He⁺ in a spherical cavity with a harmonic potential: local-energy bounds

In atomic units, H = −½∇² − 2/r + 0.005r² acts in the 3D continuum region r < 6, with ψ = 0 at r = 6. Bound E, the lowest level with ℓ = 3, from both sides. Levels are counted within that sector.

Bounds, including intermediate ones, are rounded outwards (lower ones down, upper ones up). Gaps and shortfalls come from the printed numbers.

The term 0.005r² is at least 0. Removing the wall at r = 6 lowers every level, to the Coulomb level n = 3 + 1 = 4, so E ≥ −2²/(2·4²) = −0.1250. A share 0.43 of the kinetic energy holds −2/r above its level n = 4, −0.125/0.43. The other 0.57 sees the empty cavity, whose lowest level exceeds 0.6782, so E ≥ 0.57·0.6782 − 0.125/0.43 ≥ 0.09587. The tangent 2/r ≤ (115/32)/r² + 32/115 turns the empty cavity's Bessel order 7/2 into 9/4. That function's first positive zero exceeds 5.451, so E ≥ 5.451²/72 − 32/115 ≥ 0.1344.

Put r = 6x and write the radial function as r³ f(x). On 0 < x < 1,
  Hf = [−25x f″ − 200f′ − (600 − 324x³)f]/(1800x).
The boundary condition is f(1) = 0. If f > 0 inside, E lies between the extremes of the local energy e = Hf/f (Barta). For e to stay finite, f needs f′(0) = −3f(0) (the cusp) and f″(1) = −8f′(1).

For f = a₀ + a₁x + a₂x² + a₃x³ that means 3a₀ + a₁ = 0, a₀ + a₁ + a₂ + a₃ = 0 and 4a₁ + 9a₂ + 15a₃ = 0, so f = 1 − 3x + 3x² − x³ = (1 − x)(1 − 2x + x²). It has a multiple zero at an end, and gives no two-sided bound.

Degree 4 allows:
  f = (1 − x)(19 − 38x + 26x² − 6x³) = 19 − 57x + 64x² − 32x³ + 6x⁴,
  f′ = −57 + 128x − 96x² + 24x³,
  f″ = 128 − 192x + 72x²,
  1800x·Hf = 5400x − 14400x² + 18756x³ − 22068x⁴ + 20736x⁵ − 10368x⁶ + 1944x⁷,
  e = (150 − 250x + 271x² − 342x³ + 234x⁴ − 54x⁵)/(950 − 1900x + 1300x² − 300x³).
Expand both polynomials in x^j(1 − x)^(5 − j):
j | numerator | denominator | ratio
0 | 150 | 950 | 0.158
1 | 500 | 2850 | 0.175
2 | 771 | 3200 | 0.241
3 | 471 | 1700 | 0.277
4 | 113 | 450 | 0.251
5 | 9 | 50 | 0.180
The denominators are positive, so f has no other zero and e is a weighted mean of the ratios. Rows 0 and 3, rounded outwards, prove 0.157 ≤ E ≤ 0.278. Subdivision sharpens that to 0.157 ≤ E ≤ 0.246, with e least at x = 0.

Degree 9 does better:
  f = (1 − x)(561 − 1122x + 602x² + 152x³ − 49x⁴ − 337x⁵ + 320x⁶ − 115x⁷ + 15x⁸) = 561 − 1683x + 1724x² − 450x³ − 201x⁴ − 288x⁵ + 657x⁶ − 435x⁷ + 130x⁸ − 15x⁹,
  f′ = −1683 + 3448x − 1350x² − 804x³ − 1440x⁴ + 3942x⁵ − 3045x⁶ + 1040x⁷ − 135x⁸,
  f″ = 3448 − 2700x − 2412x² − 5760x³ + 19710x⁴ − 18270x⁵ + 7280x⁶ − 1080x⁷,
  1800x·Hf = 234000x − 696900x² + 672864x³ + 7308x⁴ − 549774x⁵ + 525750x⁶ − 194124x⁷ − 117312x⁸ + 221868x⁹ − 140940x¹⁰ + 42120x¹¹ − 4860x¹²,
  e = (39000 − 77150x + 34994x² + 36212x³ − 55417x⁴ + 32208x⁵ − 146x⁶ − 19698x⁷ + 17280x⁸ − 6210x⁹ + 810x¹⁰)/(168300 − 336600x + 180600x² + 45600x³ − 14700x⁴ − 101100x⁵ + 96000x⁶ − 34500x⁷ + 4500x⁸).
Expand both polynomials in x^j(1 − x)^(10 − j):
j | numerator | denominator | ratio
0 | 39000 | 168300 | 0.231729
1 | 312850 | 1346400 | 0.232360
2 | 1095644 | 4724700 | 0.231897
3 | 2218764 | 9568800 | 0.231875
4 | 2887299 | 12429900 | 0.232287
5 | 2526922 | 10881900 | 0.232213
6 | 1515739 | 6539400 | 0.231786
7 | 619942 | 2675700 | 0.231693
8 | 166019 | 715800 | 0.231935
9 | 26296 | 113400 | 0.231887
10 | 1883 | 8100 | 0.232469
Rows 7 and 10, rounded outwards, prove 0.231693 ≤ E ≤ 0.232470.

The next level in the sector is Δ ≈ 0.709 higher. Polynomials fitted to flatten e about a numerical solution's energy, checked exactly, give:
degree | lower | upper | gap/Δ | seconds
5 | 0.202 | 0.258 | 0.079 | 0.009
7 | 0.2308 | 0.2331 | 0.0032 | 0.01
9 | 0.231951 | 0.232002 | 7.2e-5 | 0.01
11 | 0.23197598 | 0.23197691 | 1.3e-6 | 0.02
14 | 0.2319764406 | 0.2319764438 | 4.5e-9 | 0.03

At E ≈ 0.2320 the eigenfunction's series begins 1 − 3x + 3.07x² − 0.787x³ − 0.442x⁴ − 0.252x⁵, and f/561 begins 1 − 3x + 3.07x² − 0.802x³ − 0.358x⁴ − 0.513x⁵. The printed f of degree 9 has ⟨r⟩ ≈ 3.800, against 3.800 for the eigenfunction (both uncertified). Its bounds are 0.0011 Δ apart, while its mean energy is only 5.1e-9 Δ above E (from unrounded values). The comparison bounds fall short of the best upper bound by 0.50 Δ (free atom), 0.19 Δ (shared kinetic energy) and 0.14 Δ (inverse-square tangent).

The sector's lowest level of H + g/r is concave in g, with slope ⟨1/r⟩. Local-energy bounds put it above 0.25973 at g = 0.1, above 0.20407 at g = −0.1 and below 0.23198 at g = 0. The two chords give 0.2775 ≤ ⟨1/r⟩ ≤ 0.2791.